27 spin-polarized electrons on Haldane's sphere at 2l = 47 with V₃ repulsion

N = 27 spin-polarized electrons share the 48 orbitals of one Landau level on a sphere, a finite shell with l = 47/2. That is one flux quantum above the value 2l = (5/3) N + 1 of Jain's ν = 3/5 state. With n_m the number of pairs of angular momentum 2l − m (m odd), and Haldane's pseudopotentials V_m as coefficients,
H = n₃.
Bound the ground-state energy E.

Bounds are rounded outwards (lower ones down, upper ones up), and the certificate's constant down. Gaps come from the printed numbers.

The 24 numbers n_m ≥ 0 sum to 351. Spread evenly over the pair states they give 27.69, the mean energy of all 2.2×10¹³ states. The occupations 110000000111111111111111000000000000111111111100 of the L_z orbitals give E ≤ 21.12. An unrestricted determinant (2 s) gives E ≤ 20.67. Gaps to the best upper bound are given as shares of the 7.02 gained below that mean.

Minimizing ⟨H⟩ over mean n_m, under conditions that every state obeys, bounds E from below. The rank-k density multipole has the square G_k = 27 + 2 Σ R_k(m) n_m ≥ 0, where the 6j symbol in R_k(m) = 48(−1)^m{47/2 47/2 47−m; 47/2 47/2 k} makes it a polynomial in x = (47 − m)(48 − m)/1151.5 − 1: R₁ = x, R₂ = (6909 x² + 6 x − 2303)/4600. The 21 holes form h_m = n_m − (1/8) w_m ≥ 0 pairs in a channel of w_m states, so n₁ ≥ 93/8, n₃ ≥ 89/8, n₅ ≥ 85/8 and so on.
The G_k with k ≤ 16 leave the bound at the trivial 0.
Each row gives the bound, and the multipole that its minimum violates most, both from unrounded n_m.
conditions | E ≥ | gap | worst multipole | time
G_k, k ≤ 16 | 0.00 | 294% | G₁₇ = −32 | 30 ms
G_k, k ≤ 20 | 0.84 | 282% | G₂₆ = −25 | 70 ms
G_k, k ≤ 28 | 1.05 | 279% | G₂₉ = −14 | 0.2 s
G_k, k ≤ 47 | 1.17 | 278% | all ≥ 0 | 0.5 s
all G_k, holes | 11.12 | 136% | all ≥ 0 | 4 s

A rounded certificate for the full linear program subtracts
h₃
from H, leaving the constant 11.12500 and pair energies ≥ 0.00000. So E ≥ 0 + 11.12500 ≥ 11.12. The best trial state's excess of 9.55 over that sits, by unrounded values, in h₃ (100%).

For cubic O, O†O + OO† has no three-body part, so it constrains the n_m too. Its positivity for O = a†a†a† (T1: 66 blocks up to 8×8, 0.2 s) leaves the bound as it is. Adding O = a†a†a (T2: 70 blocks up to 24×24, 1 s) gives 15.23 (gap 77%). In all, 15.23 ≤ E ≤ 20.67, with the lower bound from the run with T2, whose own certificate isn't printed.

The mean n_m for m ≤ 19 at each optimum, and the structure factor from all the unrounded n_m (uncertified):
m | x | spread evenly | linear program | + T1, T2 | best trial
1 | 0.88 | 28.94 | 31.22 | 26.46 | 27.87
3 | 0.72 | 27.69 | 11.13 | 15.24 | 20.66
5 | 0.57 | 26.45 | 26.15 | 35.86 | 25.18
7 | 0.42 | 25.20 | 28.30 | 22.47 | 26.22
9 | 0.29 | 23.96 | 28.54 | 32.35 | 27.48
11 | 0.16 | 22.72 | 34.79 | 25.72 | 26.47
13 | 0.03 | 21.47 | 24.85 | 18.01 | 23.27
15 | −0.08 | 20.23 | 14.46 | 19.85 | 20.62
17 | −0.19 | 18.98 | 8.78 | 19.10 | 18.70
19 | −0.29 | 17.74 | 33.77 | 14.55 | 16.70
G_k/27 for k = 1, …, 12, linear program: 0, 0, 0, 1.08, 1.63, 0.49, 0, 0, 0, 0.53, 0, 0.
+ T1, T2: 0.01, 0.04, 0.12, 0.26, 1.38, 0.73, 0.48, 0.36, 0.27, 0.23, 0.27, 0.36.
Best trial: 0.05, 0.10, 0.20, 0.80, 1.03, 0.38, 0.33, 0.34, 0.36, 0.39, 0.43, 0.47.

Adding ⟨H⟩ ≤ 20.67 and extremizing each quantity proves that every ground state has 21.48 ≤ ⟨n₁⟩ ≤ 32.59, 0.67 ≤ ⟨G₅⟩ ≤ 55.62 and G₁ ≤ 35.6. As L(L + 1) = 575.75 G₁, its angular momentum is L ≤ 285/2, out of a possible 567/2.